Pairing of 18 active electrons in levels of a periodic 4×6 tight-binding lattice: quasi-spin bounds

Above three frozen levels, the model keeps five levels at ε = 0, 1, 2, 3, 4 (in model units), with room for Ω = 6, 2, 6, 2, 2 time-reversed pairs. All 18 electrons are paired (seniority 0). With p_j pairs in level j, and S₊ = Σ S_j₊ creating a pair in any state,
H = 2 p₂ + 4 p₃ + 6 p₄ + 8 p₅ − G S₊S₋, G = 0.1.
Bound the lowest energy E in this sector.

Bounds are rounded outwards (lower ones down, upper ones up), and the terms that go into them to the safe side. Gaps come from the printed numbers, unless stated otherwise.

The levels are quasi-spins 3, 1, 3, 1, 1, with S_j₊S_j₋ = p_j(Ω_j − p_j + 1). The Fermi sea p = (6, 2, 1, 0, 0) gives E ≤ 8 − 0.1·(6·1 + 2·1 + 1·6) = 6.6. The total quasi-spin is ≤ 9, so its Casimir gives S₊S₋ ≤ 9·10 = 90 and E ≥ 8 − 0.1·90 = −1. The state φ that attains 90 fills each level to 1/2, and has energy (1/2)·56 − 9 ≤ 19.000.

Cauchy–Schwarz. With weights w = 0.361, 0.208, 0.343, 0.053, 0.035 of sum 1, S₊S₋ ≤ Σ S_j₊S_j₋/w_j, so H ≥ Σ f_j(p_j) with convex f_j:
f₁ = −(0.1/0.361) p(7 − p), increments −1.662, −1.108, −0.554, 0, 0.554, 1.108
f₂ = 2 p − (0.1/0.208) p(3 − p), increments 1.038, 2.000
f₃ = 4 p − (0.1/0.343) p(7 − p), increments 2.251, 2.834, 3.417, 4.000, 4.583, 5.166
f₄ = 6 p − (0.1/0.053) p(3 − p), increments 2.226, 6.000
f₅ = 8 p − (0.1/0.035) p(3 − p), increments 2.286, 8.000
The 9 smallest increments end at 2.226 (next: 2.251) and give p = (6, 2, 0, 1, 0), so E ≥ −1.6621 + 3.0384 + 0 + 2.2264 + 0 ≥ 3.602.

Two-level pieces. Write H as a sum of four pieces, each with one step of the spectrum and a share of G, so that E is at least the sum of their minima. With q pairs above level k, a piece is tridiagonal in q, for two quasi-spins that Perron–Frobenius makes maximal.
k | piece | quasi-spins | q | lowest ≥
1 | 2 q − 0.031 S₊S₋ | 3, 6 | 3 to 9 | 4.7621
2 | 2 q − 0.067 S₊S₋ | 4, 5 | 1 to 9 | 0.1835
3 | 2 q − 0.001 S₊S₋ | 7, 2 | 0 to 4 | −0.0542
4 | 2 q − 0.001 S₊S₋ | 8, 1 | 0 to 2 | −0.0721
Piece 1 has diagonal (4.884, 6.574, 8.388, 10.326, 12.388, 14.574, 16.884) and off-diagonal −0.031·(√216, 20, √504, √504, 20, √216). Shifted by −4.7621, its pivots are 0.122, 0.109, 0.101, 0.782, 7.01, 9.76, 12 > 0.
Piece 3 has diagonal (−0.054, 1.94, 3.938, 5.94, 7.946) and off-diagonal −0.001·(√216, √336, √336, √216). Shifted by 0.0542, its pivots are 0.000200, 0.914, 3.99, 5.99, 8.0 > 0.
Piece 4 has diagonal (−0.072, 1.926, 3.928) and off-diagonal −0.001·(12, 12). Shifted by 0.0721, its pivots are 0.000100, 0.558, 4.0 > 0.
Summing all four, E ≥ 4.819.

Barta. No off-diagonal element of H is positive, so E is at least the least local energy Hψ/ψ of any ψ > 0. With the amplitude Π x_j^p_j on each placement of the 9 pairs, Hψ/ψ = Σ 2ε_j p_j − G[9 + (Σ p_j/x_j)(Σ (Ω_j − p_j) x_j)]. For x = 1, 1, 0.2349, 0.1545, 0.1183, the five lowest of the 159 fillings p and the highest are
(0, 0, 5, 2, 2): 48 − 0.1·(9 + 51.1369·8.2349) ≥ 4.989
(6, 2, 1, 0, 0): 8 − 0.1·(9 + 12.2572·1.7201) ≥ 4.991
(0, 0, 6, 2, 1): 44 − 0.1·(9 + 46.94086·8.1183) ≥ 4.992
(6, 0, 3, 0, 0): 12 − 0.1·(9 + 18.7714·3.2503) ≥ 4.998
(0, 0, 6, 1, 2): 46 − 0.1·(9 + 48.92145·8.1545) ≥ 5.207
(3, 2, 0, 2, 2): 32 − 0.1·(9 + 34.8512·4.4094) ≥ 15.732
So E ≥ 4.989.

Pair vibrations (RPA). Close the lowest two levels, with eight pairs and energy 4. Let b = S_j₋/√Ω_j above and S_j₊/√Ω_j below. Then b†b is at most the number of excitations and [b, b†] ≤ 1, so Bogoliubov's sum of squares for true bosons, if stable, still bounds H from below. Give the bosons the coupling 0.092, and bound the other 0.008 of G by the Casimir. The modes solve
6/z + 2/(z − 2) + 6/(4 − z) + 2/(6 − z) + 2/(8 − z) = 1/0.092.
At z = 2.9369 the left side is at most 2.04298 + 2.13470 + 5.64388 + 0.65294 + 0.39502 < 1/0.092, so this chemical potential is stable, and the roots below that are ≤ 0.6064 and 2.6052. Their shifts from the closed levels give the zero-point energy, and the extra pair counts at the chemical potential, so E ≥ 4 + 2.9369 − (0.6064 − 0) − (2.6052 − 2) − 0.008·90 ≥ 5.005.

The projected BCS state (S₁₊ + 0.49 S₂₊ + 0.087 S₃₊ + 0.031 S₄₊ + 0.019 S₅₊)⁹|0⟩/9! has a squared norm of about 0.00364, the t⁹ coefficient of (1 + t)⁶ (1 + 0.2401 t)² (1 + 0.007569 t)⁶ (1 + 0.000961 t)² (1 + 0.000361 t)². It has ⟨p⟩ ≈ 5.89, 1.86, 1.18, 0.0535, 0.0202 and, from unrounded values, Σ 2ε_j⟨p_j⟩ ≤ 8.9095 and ⟨S₊S₋⟩ ≥ 28.90891, so E ≤ 8.9095 − 0.1·28.90891 ≤ 6.0187. Barta's least and greatest local energies Hψ/ψ for a converged ψ > 0 (159 components, 20 ms) give 5.9944 ≤ E ≤ 5.9945, with ⟨p⟩ ≈ 5.89, 1.86, 1.18, 0.0514, 0.0197. That upper bound is a gain of 0.6055 on the sea, of which this projected state misses 4.0%.

The column G = 0.1 gives the gap from each lower bound above to 5.9945, as a share of that gain. The other two use their own gains, and retuned, unrounded bounds.
method | G = 0.025 | G = 0.1 | G = 0.4 | time
Casimir | 6972% | 1155% | 103% | <1 ms
Cauchy–Schwarz | 2168% | 395% | 71% | 60 ms
two-level pieces | 476% | 194% | 15% | 80 ms
Barta | 418% | 166% | 12% | 40 ms
bosons | 17% | 163% | 63% | 70 ms